Five particles on a line with contact forces, of masses 1, 1, 1, 1 and ∞

In the 1D continuum (ħ = 1), five particles with masses 1, 1, 1, 1 and ∞ have
H = p₁²/2 + p₂²/2 + p₃²/2 + p₄²/2 + δ(x₁₂) + δ(x₁₃) − 4δ(x₁₅) + δ(x₂₃) − 4δ(x₂₅) − 4δ(x₃₅) − δ(x₄₅).
E is the bottom of the spectrum, with particle 5 fixed, with no exchange symmetry imposed. Here xᵢⱼ = xᵢ − xⱼ.

Final and intermediate bounds are rounded outwards (lower ones down, upper ones up). Percentage gaps come from the printed bounds.

1. Pairs. If the momentum k is conjugate to a separation x, the lowest level of ak² − gδ(x) is −g²/(4a). A sum of such terms is at least the sum of their minima, and repulsions can be dropped. If each particle splits its kinetic energy equally among its attractive pairs, they get a = 1/2, 1/2, 1/2, 1/2, and E ≥ −(3·16/(1/2) + 1/(1/2))/4 = −24.5.

2. Local energy. The kinks of ψ = exp(−(1/2)(−|x₁₂| − |x₁₃| + 8|x₁₅| − |x₂₃| + 8|x₂₅| + 8|x₃₅| + 2|x₄₅|)) cancel every δ. With the particles in a given order, ψ decays along each gap at a rate that sums the coefficients across it. Let Q = Σ (change of rate at a particle)²/(its mass). With rates in units of 1/2, Hψ/ψ = −(1/8)Q. Up to symmetry the orders are
12345: rates 6, 14, 24, 26; Q = 6² + 8² + 10² + 2² = 204
12354: rates 6, 14, 24, 2; Q = 6² + 8² + 10² + 2² = 204
12435: rates 6, 14, 16, 26; Q = 6² + 8² + 2² + 10² = 204
12453: rates 6, 14, 16, 6; Q = 6² + 8² + 2² + 6² = 140
12534: rates 6, 14, 8, 2; Q = 6² + 8² + 6² + 2² = 140
12543: rates 6, 14, 8, 6; Q = 6² + 8² + 2² + 6² = 140
14235: rates 6, 8, 16, 26; Q = 6² + 2² + 8² + 10² = 204
14253: rates 6, 8, 16, 6; Q = 6² + 2² + 8² + 6² = 140
15234: rates 6, 16, 8, 2; Q = 6² + 8² + 6² + 2² = 140
41235: rates 2, 8, 16, 26; Q = 2² + 6² + 8² + 10² = 204
By Barta's inequality a worst order, 12345, gives E ≥ −(1/8)·204 = −25.5.

3. The same ψ as a trial state. An order's weight is its relative multiplicity (1 unless marked) over the product of its rates:
Σ weights = 1/52416 + 1/4032 + 1/34944 + 1/8064 + 1/1344 + 1/4032 + 1/19968 + 1/4608 + 1/1536 + 1/6656 = 5/2016 ≤ 0.0024802,
Σ weights·Q = 204/52416 + 204/4032 + 204/34944 + 140/8064 + 140/1344 + 140/4032 + 204/19968 + 140/4608 + 140/1536 + 204/6656 = 191/504 ≥ 0.37896,
so E ≤ −(1/8)·0.37896/0.0024802 ≤ −19.09.

Result: −24.5 ≤ E ≤ −19.09. Relative to the trial state's total binding, 19.09, the gaps are 28.3% (equal shares) and 33.6% (local energy). Orders equivalent to 12345 hold 0.77% of ψ², and those equivalent to 12534, with the largest weight, hold 30.0%.

The same argument bounds each pair of fragments. Their largest Q (0 for one without attraction) add up to one of these values, each shown for one split:
2345 and 1: 7² + 9² + 2² = 134
1235 and 4: 6² + 8² + 10² = 200
1234 and 5: 0
345 and 12: 8² + 2² = 68
235 and 14: 7² + 9² = 130
234 and 15: 8² = 64
123 and 45: 2² = 4
So the break-up threshold is at least −(1/8)·200 = −25, which is too low for −19.09 to prove binding.

Second case. Five particles with masses 1, 1, 1, 1 and ∞ have
H = p₁²/2 + p₂²/2 + p₃²/2 + p₄²/2 − δ(x₁₂) − δ(x₁₃) − 2δ(x₁₄) − δ(x₁₅) − δ(x₂₃) − 2δ(x₂₄) − δ(x₂₅) − 2δ(x₃₄) − δ(x₃₅) − δ(x₄₅).

1. Pairs. If each particle splits its kinetic energy equally among its pairs, they get a = 1/4, 1/4, 1/4, 1/8, 1/4, 1/4, 1/8, 1/4, 1/8, 1/8, and E ≥ −(3/(1/4) + 3·4/(1/4) + 4/(1/8))/4 = −23.

2. Local energy. The kinks of ψ = exp(−(1/2)(|x₁₂| + |x₁₃| + 2|x₁₄| + 2|x₁₅| + |x₂₃| + 2|x₂₄| + 2|x₂₅| + 2|x₃₄| + 2|x₃₅| + 2|x₄₅|)) cancel every δ. With rates in units of 1/2, Hψ/ψ = −(1/8)Q. Up to symmetry the orders are
12345: rates 6, 10, 12, 8; Q = 6² + 4² + 2² + 4² = 72
12354: rates 6, 10, 12, 8; Q = 6² + 4² + 2² + 8² = 120
12435: rates 6, 10, 10, 8; Q = 6² + 4² + 2² = 56
12453: rates 6, 10, 10, 6; Q = 6² + 4² + 6² = 88
12534: rates 6, 10, 10, 8; Q = 6² + 4² + 2² + 8² = 120
12543: rates 6, 10, 10, 6; Q = 6² + 4² + 4² + 6² = 104
14235: rates 6, 10, 10, 8; Q = 6² + 4² + 2² = 56
14253: rates 6, 10, 10, 6; Q = 6² + 4² + 6² = 88
15234: rates 6, 10, 10, 8; Q = 6² + 2² + 8² = 104
41235: rates 8, 10, 10, 8; Q = 8² + 2² + 2² = 72
By Barta's inequality a worst order, 12354, gives E ≥ −(1/8)·120 = −15.

3. The same ψ as a trial state.
Σ weights = 1/5760 + 1/5760 + 1/4800 + 1/3600 + 1/4800 + 1/3600 + 1/4800 + 1/3600 + 1/4800 + 1/6400 = 5/2304 ≤ 0.0021702,
Σ weights·Q = 72/5760 + 120/5760 + 56/4800 + 88/3600 + 120/4800 + 104/3600 + 56/4800 + 88/3600 + 104/4800 + 72/6400 = 277/1440 ≥ 0.19236,
so E ≤ −(1/8)·0.19236/0.0021702 ≤ −11.07.

Result: −15 ≤ E ≤ −11.07. Relative to the trial state's total binding, 11.07, the gaps are 108% (equal shares) and 35.5% (local energy). Orders equivalent to 12354 hold 8.0% of ψ², and those equivalent to 12453, with the joint largest weight, hold 12.8%.

The same argument bounds each pair of fragments. Their largest Q add up to one of these values, each shown for one split:
2345 and 1: 5² + 3² + 6² = 70
1235 and 4: 4² + 2² + 4² = 36
1234 and 5: 4² + 2² + 6² = 56
345 and 12: 4² + 4² + 1² + 1² = 34
235 and 14: 3² + 3² + 2² + 2² = 26
234 and 15: 3² + 1² + 4² + 2² = 30
123 and 45: 2² + 2² + 2² = 12
So the break-up threshold is at least −(1/8)·70 = −8.75, and the cluster is bound by at least 2.32.

Third case. Five particles with masses 1, 1, 1, 1 and ∞ have
H = p₁²/2 + p₂²/2 + p₃²/2 + p₄²/2 − δ(x₁₂) − δ(x₁₃) − 4δ(x₁₄) − 2δ(x₁₅) − δ(x₂₃) − 4δ(x₂₄) − 2δ(x₂₅) − 4δ(x₃₄) − 2δ(x₃₅) − δ(x₄₅).

1. Pairs. If each particle splits its kinetic energy equally among its pairs, they get a = 1/4, 1/4, 1/4, 1/8, 1/4, 1/4, 1/8, 1/4, 1/8, 1/8, and E ≥ −(3/(1/4) + 3·16/(1/4) + 3·4/(1/8) + 1/(1/8))/4 = −77.

2. Local energy. The kinks of ψ = exp(−(1/2)(|x₁₂| + |x₁₃| + 4|x₁₄| + 4|x₁₅| + |x₂₃| + 4|x₂₄| + 4|x₂₅| + 4|x₃₄| + 4|x₃₅| + 2|x₄₅|)) cancel every δ. With rates in units of 1/2, Hψ/ψ = −(1/8)Q. Up to symmetry the orders are
12345: rates 10, 18, 24, 14; Q = 10² + 8² + 6² + 10² = 300
12354: rates 10, 18, 24, 14; Q = 10² + 8² + 6² + 14² = 396
12435: rates 10, 18, 16, 14; Q = 10² + 8² + 2² + 2² = 172
12453: rates 10, 18, 16, 10; Q = 10² + 8² + 2² + 10² = 268
12534: rates 10, 18, 16, 14; Q = 10² + 8² + 2² + 14² = 364
12543: rates 10, 18, 16, 10; Q = 10² + 8² + 6² + 10² = 300
14235: rates 10, 16, 16, 14; Q = 10² + 6² + 2² = 140
14253: rates 10, 16, 16, 10; Q = 10² + 6² + 10² = 236
15234: rates 10, 16, 16, 14; Q = 10² + 2² + 14² = 300
41235: rates 14, 16, 16, 14; Q = 14² + 2² + 2² = 204
By Barta's inequality the worst order, 12354, gives E ≥ −(1/8)·396 = −49.5.

3. The same ψ as a trial state.
Σ weights = 1/60480 + 1/60480 + 1/40320 + 1/28800 + 1/40320 + 1/28800 + 1/35840 + 1/25600 + 1/35840 + 1/50176 ≤ 0.00026692,
Σ weights·Q = 300/60480 + 396/60480 + 172/40320 + 268/28800 + 364/40320 + 300/28800 + 140/35840 + 236/25600 + 300/35840 + 204/50176 ≥ 0.070085,
so E ≤ −(1/8)·0.070085/0.00026692 ≤ −32.82.

Result: −49.5 ≤ E ≤ −32.82. Relative to the trial state's total binding, 32.82, the gaps are 135% (equal shares) and 50.8% (local energy). Orders equivalent to 12354 hold 6.2% of ψ², and those equivalent to 14253, with the largest weight, hold 14.6%.

The same argument bounds each pair of fragments. Their largest Q add up to one of these values, each shown for one split:
2345 and 1: 9² + 7² + 10² = 230
1235 and 4: 6² + 4² + 6² = 88
1234 and 5: 6² + 4² + 2² + 12² = 200
345 and 12: 8² + 6² + 1² + 1² = 102
235 and 14: 5² + 5² + 4² + 4² = 82
234 and 15: 5² + 3² + 8² + 4² = 114
123 and 45: 2² + 2² + 2² = 12
So the break-up threshold is at least −(1/8)·230 = −28.75, and the cluster is bound by at least 4.07.